Completing the square for a hindered plane rotor

(a) A plane rotor has H = −d²/dθ² + V with V = −cos 2θ + 2 cos 4θ, on 2π-periodic functions and in units of its rotational constant. E₀ is its lowest energy. Bound E₀ from below by factorizing H, and from above by a trial state.
(b) As in (a), with V = −cos 2θ + 9 cos 4θ.

Bounds are rounded outwards (lower ones down, upper ones up). Gaps, and the percentages by which bounds miss, come from the rounded numbers as printed.

(a) The ground state has no node, so work among states even in θ. With c = cos θ ∈ [−1, 1], V = 16c⁴ − 18c² + 3.

For real W(θ), integrating ‖ψ′ + Wψ‖² by parts gives H = A†A + U, with A = d/dθ + W and U = V + W′ − W². As A†A ≥ 0, E₀ ≥ inf U, and a number lies under U if the difference can be written with no negative term.

With W = ac³ sin θ, U = a²c⁸ − a²c⁶ + (4a + 16)c⁴ − (3a + 18)c² + 3, and inf U is largest near a = −1.24. For W = −c³ sin θ,
  W′ = 3c² − 4c⁴ and W² = c⁶ − c⁸
  U = c⁸ − c⁶ + 12c⁴ − 15c² + 3
  U + 11/6 = c⁸ − c⁶ + 12c⁴ − 15c² + 29/6 = (c² − 1/2)²(c⁴ + 2) + (39/4)(c² − 2/3)² ≥ 0
so E₀ ≥ −11/6 > −1.834.

With W = (bc³ + ac) sin θ, U = b²c⁸ + (2ab − b²)c⁶ + (a² − 2ab + 4b + 16)c⁴ + (−a² + 2a − 3b − 18)c² + 3 − a, and inf U is largest near a = 2.48 and b = −3.73. For W = (5c/2 − 15c³/4) sin θ,
  W′ = −15c⁴ + 65c²/4 − 5/2 and W² = −225c⁸/16 + 525c⁶/16 − 25c⁴ + 25c²/4
  U = 225c⁸/16 − 525c⁶/16 + 26c⁴ − 8c² + 1/2
  U + 7/20 = 225c⁸/16 − 525c⁶/16 + 26c⁴ − 8c² + 17/20 = (c² − 9/10)²[(225/16)(c² − 4/15)² + 3/103] + (529/6592)(c² − 52/115)² ≥ 0
so E₀ ≥ −7/20 = −0.35.

Upper bound. The mean energy of any trial state is at least E₀. Take ψ = 1 + c², so that ψ′ = −2c sin θ. Averaging over the normalized measure, ⟨cⁿ⁺²⟩/⟨cⁿ⟩ = (n + 1)/(n + 2) and odd moments vanish, so ⟨c²⟩ = 1/2, ⟨c⁴⟩ = 3/8, ⟨c⁶⟩ = 5/16 and ⟨c⁸⟩ = 35/128. Then
  norm = ⟨c⁴ + 2c² + 1⟩ = 3/8 + 1 + 1 = 19/8
  kinetic = ⟨−4c⁴ + 4c²⟩ = −3/2 + 2 = 1/2
  potential = ⟨16c⁸ + 14c⁶ − 17c⁴ − 12c² + 3⟩ = 35/8 + 35/8 − 51/8 − 6 + 3 = −5/8
and E₀ ≤ (1/2 − 5/8)/(19/8) = −1/19 < −0.052.

A more flexible state does better. Take ψ = 1 + 11c²/6 − 4c⁴/3, so that ψ′ = (16c³/3 − 11c/3) sin θ. With ⟨c¹⁰⟩ = 63/256 and ⟨c¹²⟩ = 231/1024 as well,
  norm = ⟨16c⁸/9 − 44c⁶/9 + 25c⁴/36 + 11c²/3 + 1⟩ = 35/72 − 55/36 + 25/96 + 11/6 + 1 = 197/96
  kinetic = ⟨−256c⁸/9 + 608c⁶/9 − 473c⁴/9 + 121c²/9⟩ = −70/9 + 190/9 − 473/24 + 121/18 = 25/72
  potential = ⟨256c¹²/9 − 992c¹⁰/9 + 940c⁸/9 + 63c⁶/2 − 575c⁴/12 − 7c² + 3⟩ = 77/12 − 217/8 + 8225/288 + 315/32 − 575/32 − 7/2 + 3 = −223/288
and E₀ ≤ (25/72 − 223/288)/(197/96) = −41/197 < −0.208.

So −0.350 ≤ E₀ ≤ −0.208, a gap of 7.7% of the zero-point energy (1.85). Numerically (uncertified) E₀ ≈ −0.2090. On the same scale the lower bounds −1.834 and −0.350 miss it by 88% and 7.6%, and the upper bounds −0.052 and −0.208 by 8.5% and 0.054%. In the numerical state, and for the last W, ⟨A†A⟩ makes up 3% of E₀ + 7/20 and ⟨U + 7/20⟩ the other 97%.

(b) With c = cos θ ∈ [−1, 1], V = 72c⁴ − 74c² + 10.

With W = ac³ sin θ, U = a²c⁸ − a²c⁶ + (4a + 72)c⁴ − (3a + 74)c² + 10, and inf U is largest near a = −2.83. For W = −3c³ sin θ,
  W′ = 9c² − 12c⁴ and W² = 9c⁶ − 9c⁸
  U = 9c⁸ − 9c⁶ + 60c⁴ − 65c² + 10
  U + 25/3 = 9c⁸ − 9c⁶ + 60c⁴ − 65c² + 55/3 = 9c⁴(c² − 1/2)² + (231/4)(c² − 130/231)² + 10/231 ≥ 0
so E₀ ≥ −25/3 > −8.334.

With W = (bc³ + ac) sin θ, U = b²c⁸ + (2ab − b²)c⁶ + (a² − 2ab + 4b + 72)c⁴ + (−a² + 2a − 3b − 74)c² + 10 − a, and inf U is largest near a = 6.58 and b = −12.6. For W = (13c/2 − 25c³/2) sin θ,
  W′ = −50c⁴ + 101c²/2 − 13/2 and W² = −625c⁸/4 + 1275c⁶/4 − 819c⁴/4 + 169c²/4
  U = 625c⁸/4 − 1275c⁶/4 + 907c⁴/4 − 263c²/4 + 7/2
  U + 27/8 = (625/4)(c⁴ − 51c²/50 + 1/5)² + (8/5)(c² − 5/8)² + 7c⁴/80 ≥ 0
so E₀ ≥ −27/8 = −3.375.

Upper bound. Take ψ = 1 + c²/2, so that ψ′ = −c sin θ. Averaging over the normalized measure, ⟨cⁿ⁺²⟩/⟨cⁿ⟩ = (n + 1)/(n + 2) and odd moments vanish, so ⟨c²⟩ = 1/2, ⟨c⁴⟩ = 3/8, ⟨c⁶⟩ = 5/16 and ⟨c⁸⟩ = 35/128. Then
  norm = ⟨c⁴/4 + c² + 1⟩ = 3/32 + 1/2 + 1 = 51/32
  kinetic = ⟨−c⁴ + c²⟩ = −3/8 + 1/2 = 1/8
  potential = ⟨18c⁸ + 107c⁶/2 + c⁴/2 − 64c² + 10⟩ = 315/64 + 535/32 + 3/16 − 32 + 10 = −11/64
and E₀ ≤ (1/8 − 11/64)/(51/32) = −1/34 < −0.029.

A more flexible state does better. Take ψ = 1 + 29c²/3 − 28c⁴/3, so that ψ′ = (112c³/3 − 58c/3) sin θ. With ⟨c¹⁰⟩ = 63/256 and ⟨c¹²⟩ = 231/1024 as well,
  norm = ⟨784c⁸/9 − 1624c⁶/9 + 673c⁴/9 + 58c²/3 + 1⟩ = 1715/72 − 1015/18 + 673/24 + 29/3 + 1 = 221/36
  kinetic = ⟨−12544c⁸/9 + 8512c⁶/3 − 5452c⁴/3 + 3364c²/9⟩ = −3430/9 + 2660/3 − 1363/2 + 1682/9 = 197/18
  potential = ⟨6272c¹² − 174944c¹⁰/9 + 19608c⁸ − 5946c⁶ − 5498c⁴/9 + 358c²/3 + 10⟩ = 11319/8 − 38269/8 + 85785/16 − 14865/8 − 2749/12 + 179/3 + 10 = −1187/48
and E₀ ≤ (197/18 − 1187/48)/(221/36) = −1985/884 < −2.245.

So −3.375 ≤ E₀ ≤ −2.245, a gap of 17% of the zero-point energy (6.73). Numerically (uncertified) E₀ ≈ −2.2831. On the same scale the lower bounds −8.334 and −3.375 miss it by 90% and 16%, and the upper bounds −0.029 and −2.245 by 33% and 0.57%. In the numerical state, and for the last W, ⟨A†A⟩ makes up 10% of E₀ + 27/8 and ⟨U + 27/8⟩ the other 90%.